Ising model on the hyperkagome lattice, with J₁, Y and h

The infinite hyperkagome lattice has sites (1,−1,−1), (2,0,−1), (−1,1,−1), (1,0,0), (0,1,0), (−1,2,0), (−1,−1,1), (0,0,1), (2,2,1), (0,−1,2), (2,1,2), (1,2,2), repeated with periods (4,0,0), (0,4,0) and (0,0,4), with metric R² = x² + y² + z². Each site has a spin σ = ±1, and H = Σ J σᵢσⱼ + Σ Y σᵢσⱼσₖσₗ − Σ h σᵢ, counting each pair once, with couplings labelled by symmetry class. Y acts on every image of the tetrahedron (1,0,0), (0,1,0), (−1,−1,1), (0,0,1) (2 per site).

class | R² | example | pairs per site
1 | 2 | (1,0,0) to (0,1,0) | 2

Bound the ground-state energy per site, E₀, for (J₁, Y, h) = (3, −1, 3), (3, 1, 1) and (4, 1, 11).

With spatial averages M = ⟨σ⟩, C = ⟨σᵢσⱼ⟩ and U = ⟨σᵢσⱼσₖσₗ⟩, the energy per site is E = 2J₁C₁ + 2YU − hM. An inequality that holds in every state of a small cluster can be averaged over all the cluster's symmetry images. That makes it a linear constraint on these moments in any configuration, periodic or not. Below, a, b, c, … are the values on a cluster's sites, in order, and brackets give the classes of their pairs. Each step adds a constraint that the last optimum violates, and minimizes E again. The steps were picked from a wider search, with the final certificate known.

For (3, −1, 3), E = −3M + 6C₁ − 2U. Term by term, E ≥ −11 at the moments (M, C₁, U) = (1, −1, 1).
On the pair a (1,0,0), b (0,1,0) [in class 1], L₁ = ⟨(1−a)(1−b)⟩ = 1 − 2M + C₁ ≥ 0. It was −2 at the last optimum; now linear programming gives E ≥ −8 at (0, −1, 1).
On the equilateral triangle a (1,0,0), b (0,1,0), c (0,0,1) [all pairs in class 1], ⟨(a+b+c)²⟩ = 3 + 6C₁ ≥ 1, as the sum is odd, so L₂ = 1 + 3C₁ ≥ 0. It was −2; now E ≥ −5 at (1/3, −1/3, 1).
On the tetrahedron a (1,0,0), b (0,1,0), c (−1,−1,1), d (0,0,1), add these lines, whose means follow the arrows:
  −(a + b + c + d) → −4M
  ab + ad + bd → 3C₁
  −abcd → −U
Over 2⁴ states the least sum is −2, so L₃ = 2 − 4M + 3C₁ − U ≥ 0. It was −4/3; now E ≥ −4 at (0, −1/3, 1).
The certificate is E + 4 = (5/4)L₂ + (3/4)L₃ + (5/4)(1 − U), in which no term is negative. From above, a search of periodic cells suggests σ = −1 only where x ≡ 1 mod 2 (12-site cell). Per cell 16 of 24 pairs are antiparallel, which matches the optimum, so E₀ = −4.
Relative to the ordering energy (a uniformly random configuration’s energy minus this one’s), 4, the gap went 175%, 100%, 25%, 0, and dropping one constraint reopens it to 63% (L₂) or 25% (L₃). For general couplings the multipliers are (8J₁ − 3h)/12 on L₂, h/4 on L₃ and (−8Y − h)/4 on (1 − U). Varying Y alone, the proof holds for Y ≤ −3/8. Above −3/8 the structure is beaten by σ = −1 only where x − y ≡ 1 mod 4 (12-site cell), with moments (1/3, −1/3, −1/3).

For (3, 1, 1), E = −M + 6C₁ + 2U. With L₁ to L₃, E ≥ −13/3 at (1/3, −1/3, −1).
On the sites of L₃, add:
  ab + cd → 2C₁
  abcd → U
Over 2⁴ states the least sum is −1, so L₄ = 1 + 2C₁ + U ≥ 0. It was −2/3; now E ≥ −3 at (1/3, −1/3, −1/3).
The certificate is E + 3 = (1/2)L₁ + (1/2)L₂ + 2L₄. Take σ = −1 only where x − y ≡ 1 mod 4 (12-site cell). Per cell 16 of 24 pairs are antiparallel, which matches the optimum, so E₀ = −3.
Relative to the ordering energy, 3, the gap went 44%, 0, and dropping one constraint reopens it to 17% (L₂) or 44% (L₄). Dropping just L₁ costs nothing. As U = −1/3 − (2/3)L₂ + L₄, any configuration within ε of E₀ has −1/3 − (4/3)ε ≤ U ≤ −1/3 + (1/2)ε.

For (4, 1, 11), E = −11M + 8C₁ + 2U. With L₁ to L₄, E ≥ −15/2 at (1/2, 0, −1).
The certificate is E + 15/2 = (11/2)L₁ + (5/4)L₄ + (3/4)(1 + U). Take σ = −1 only where x − y + z ≡ 3 mod 4 (12-site cell). Per cell 12 of 24 pairs are antiparallel, which matches the optimum, so E₀ = −15/2.
Relative to the ordering energy, 15/2, dropping one constraint reopens the gap to 38% (L₁) or 11% (L₄). For general couplings the multipliers are h/2 on L₁, (4J₁ − h)/4 on L₄ and (8Y + h − 4J₁)/4 on (1 + U). Varying h alone, the proof holds for 8 ≤ h ≤ 16. Below 8 the structure is beaten by σ = −1 only where x − y ≡ 1 mod 4 (12-site cell), with moments (1/3, −1/3, −1/3).

The searches whose results were kept took 0.01 s, with candidate clusters and inequalities already listed.